Choosing moments to bound the energy of a seven-site cluster with 10 bonds in the Hubbard model

The seven sites have one orbital each, and the 10 bonds are 1–2–3–4–5, 6–7, 1–4, 1–5, 1–6, 1–7 and 3–5. The Hamiltonian is H = −t Σ hᵢⱼ + U Σ nᵢ↑nᵢ↓, where hᵢⱼ = Σσ (c†ᵢσ cⱼσ + h.c.) hops along a bond. Here t = 1 and U = 4, so energies are in units of t.

E₀ is the lowest energy of this finite lattice model with seven electrons. Which of 10 families of constraints raise a lower bound on it most cheaply?

Bounds are rounded outwards (lower ones down, upper ones up). Unless stated otherwise, gaps and percentages come from the printed numbers.

The one-electron levels are −3.105, −1.523, −0.313, 0.570, 1 (twice) and 2.370, so seven free electrons leave an open shell, with one in the orbital at 0.570, at a total of −9.31. With the interaction, the best determinant found gives E₀ ≤ −3.5071, and a Lanczos vector of spin 1/2 over 1225 determinants gives E₀ ≤ −4.1894. Their difference, 0.6823, serves as the correlation energy.

A ground state chosen with total Sᶻ = ½ makes the matrix ⟨A†B⟩ positive semidefinite for A, B in any list of operators, and has ⟨A†(Σnᵢ − 7)⟩ = ⟨A†(Sᶻ − ½)⟩ = 0, so the least ⟨H⟩ under these conditions is a lower bound. The first list has 1, cᵢσ, nᵢ, nᵢ↑nᵢ↓, cᵢ↑cᵢ↓, the spins Sᵢ and their adjoints. Averaging over the four permutations of the sites that preserve H leaves 165 unknown moments, and the bound is −8.5429. No state has the optimal moments found. They make site 2 empty, single and double with probabilities p₀ = 0.000, p₁ = 1.000 and p₂ = 0.000, for which Cauchy–Schwarz limits √(⟨h₁₂⟩² + ⟨h₂₃⟩²) to √(8p₁)(√p₀ + √p₂) = 0.00, yet they have √(0.940² + 1.536²) = 1.80.

At site 3 the equations of motion are
  [c₃↑, H] = −c₂↑ − c₄↑ − c₅↑ + 4n₃↓c₃↑,
  [n₃↓c₃↑, H] = 4n₃↓c₃↑ − (n₃↓c₂↑ − S⁻₃c₂↓ + c†₂↓c₃↑c₃↓) − (n₃↓c₄↑ − S⁻₃c₄↓ + c†₄↓c₃↑c₃↓) − (n₃↓c₅↑ − S⁻₃c₅↓ + c†₅↓c₃↑c₃↓).
They suggest some of these 10 candidates, each taken together with adjoints, spin-rotated images and i ↔ j:
- Hubbard operators: nᵢ↓cᵢ↑ on the 7 sites
- bond hops: c†ᵢσ cⱼσ′ on the 10 bonds
- spin-dressed electrons: Sᶻᵢcⱼ↑ + S⁻ᵢcⱼ↓ on the 10 bonds
- pair-dressed holes: c†ⱼ↓cᵢ↑cᵢ↓ on the 10 bonds
- exchange operators: Sᵢ·Sⱼ on the 10 bonds
- spin twists: Sᵢ×Sⱼ on the 10 bonds
- distant spin dressings: Sᶻᵢcₖ↑ + S⁻ᵢcₖ↓ on the 9 pairs i, k two bonds apart
- distant hops: c†ᵢσ cₖσ′ on the 9 pairs i, k two bonds apart
- two-site density matrices: ρ ⪰ 0 on the 10 bonds
- three-site density matrices: ρ ⪰ 0 on the 16 connected triples

Each round tries every candidate left. The table gives the share of the remaining gap that it closes, and in brackets the moments that it adds. Of those that close at least 2% and a third of the round's largest share, the best per added moment is kept. A row ends when its family is kept. We stop after six rounds. Figures for sets whose bounds aren't printed use unrounded values.

candidate | round 1 | round 2 | round 3 | round 4 | round 5 | round 6
Hubbard operators | 73% (68) | 61% (30)
bond hops | 72% (378) | 53% (354) | 20% (354) | 9% (273) | 3% (224) | 3% (131)
spin-dressed electrons | 0% (289) | 16% (251) | 71% (330)
pair-dressed holes | 40% (233) | 6% (209) | 14% (297) | 11% (454) | 12% (548) | 24% (353)
exchange operators | 0% (97) | 4% (97) | <0.1% (97) | 0.4% (85) | 1% (53) | 0.2% (29)
spin twists | 0% (61) | 4% (61) | 0.2% (61) | 3% (49) | <0.1% (37) | <0.1% (13)
distant spin dressings | 0% (183) | 5% (183) | 16% (217) | 30% (396)
distant hops | 6% (232) | 8% (232) | 1% (216) | 7% (172) | 0.4% (134) | 0.1% (116)
two-site density matrices | 44% (38)
three-site density matrices | 75% (1340) | 56% (1302) | 54% (1278) | 34% (1062) | 22% (978)

round | added | moments | largest block | seconds for the kept set | E₀ ≥ | gap/correlation energy
1 | two-site density matrices | 203 | 14 | 0.1 | −6.6171 | 356%
2 | Hubbard operators | 233 | 14 | 0.1 | −5.1474 | 140%
3 | spin-dressed electrons | 563 | 22 | 0.3 | −4.4716 | 41%
4 | distant spin dressings | 959 | 30 | 1.7 | −4.3864 | 29%
5 | three-site density matrices | 1937 | 30 | 5.7 | −4.3423 | 22%
6 | pair-dressed holes | 2290 | 42 | 8.7 | −4.3054 | 17%

The spin-dressed electrons work together with the two-site density matrices: they raise the bound by under 0.001 in round 1, but by 0.395 in round 2. Once the spin-dressed electrons are in, the gain from three-site density matrices falls from 0.522 to 0.097. Leaving one family out of the final set multiplies its gap by 1.00 (two-site density matrices), 4.9 (Hubbard operators), 2.8 (spin-dressed electrons), 1.27 (distant spin dressings), 1.49 (three-site density matrices) and 1.32 (pair-dressed holes).

Here are some uncertified moments of the optima found, beside the symmetry-averaged trial state's. Some spin correlations are left out.

moment | round 1 | round 2 | round 6 | trial state
⟨n₁⟩ | 0.996 | 0.994 | 1.004 | 1.044
⟨n₂⟩ | 1.010 | 1.022 | 1.090 | 1.145
⟨n₃⟩ | 0.995 | 1.020 | 1.026 | 1.041
⟨n₄⟩ | 0.996 | 0.987 | 0.965 | 0.931
⟨n₆⟩ | 1.003 | 0.995 | 0.975 | 0.953
⟨n₁↑n₁↓⟩ | 0.066 | 0.103 | 0.125 | 0.138
⟨n₂↑n₂↓⟩ | 0.045 | 0.086 | 0.154 | 0.209
⟨n₃↑n₃↓⟩ | 0.042 | 0.084 | 0.102 | 0.111
⟨n₄↑n₄↓⟩ | 0.043 | 0.078 | 0.081 | 0.073
⟨n₆↑n₆↓⟩ | 0.069 | 0.075 | 0.077 | 0.072
⟨h₁₂⟩ | 0.945 | 0.740 | 0.831 | 0.991
⟨h₁₄⟩ | 0.697 | 0.633 | 0.499 | 0.379
⟨h₁₆⟩ | 0.794 | 0.692 | 0.595 | 0.438
⟨h₂₃⟩ | 0.941 | 0.926 | 0.979 | 1.037
⟨h₃₄⟩ | 0.651 | 0.607 | 0.475 | 0.390
⟨h₄₅⟩ | 0.862 | 0.885 | 1.065 | 1.364
⟨h₆₇⟩ | 1.096 | 1.046 | 1.083 | 1.377
⟨S₁·S₂⟩ | – | – | −0.250 | −0.279
⟨S₁·S₄⟩ | – | – | −0.081 | −0.009
⟨S₁·S₆⟩ | – | – | −0.089 | −0.011
⟨S₂·S₃⟩ | – | – | −0.350 | −0.332
⟨S₃·S₄⟩ | – | – | −0.085 | −0.008
⟨S₄·S₅⟩ | – | – | −0.379 | −0.532

With the multipliers checked in interval arithmetic, the families kept give −4.3054 ≤ E₀ ≤ −4.1894. For other values of U, here is the bracket with the first list and Hubbard operators, and the share of it that one more family closes.

U | −8 | −2 | 1 | 2 | 8 | 16
E₀ ≤ | −28.607 | −13.318 | −7.627 | −6.201 | −2.477 | −1.334
E₀ ≥ | −29.910 | −13.668 | −7.757 | −6.712 | −3.688 | −2.146
bond hops | 9% | 41% | 54% | 46% | 23% | 20%
spin-dressed electrons | 18% | 36% | 81% | 84% | 78% | 85%
pair-dressed holes | 29% | 46% | 32% | 21% | 8% | 5%
exchange operators | 0% | 0% | 0% | 0% | 0% | 0%
spin twists | 0% | 0% | 0% | 0% | 0% | 0%
distant spin dressings | 12% | 21% | 33% | 21% | 13% | 9%
distant hops | 0% | 0.1% | 0% | 0% | 0% | 0%
two-site density matrices | 27% | 34% | 27% | 24% | 17% | 15%
three-site density matrices | 64% | 74% | 74% | 71% | 66% | 69%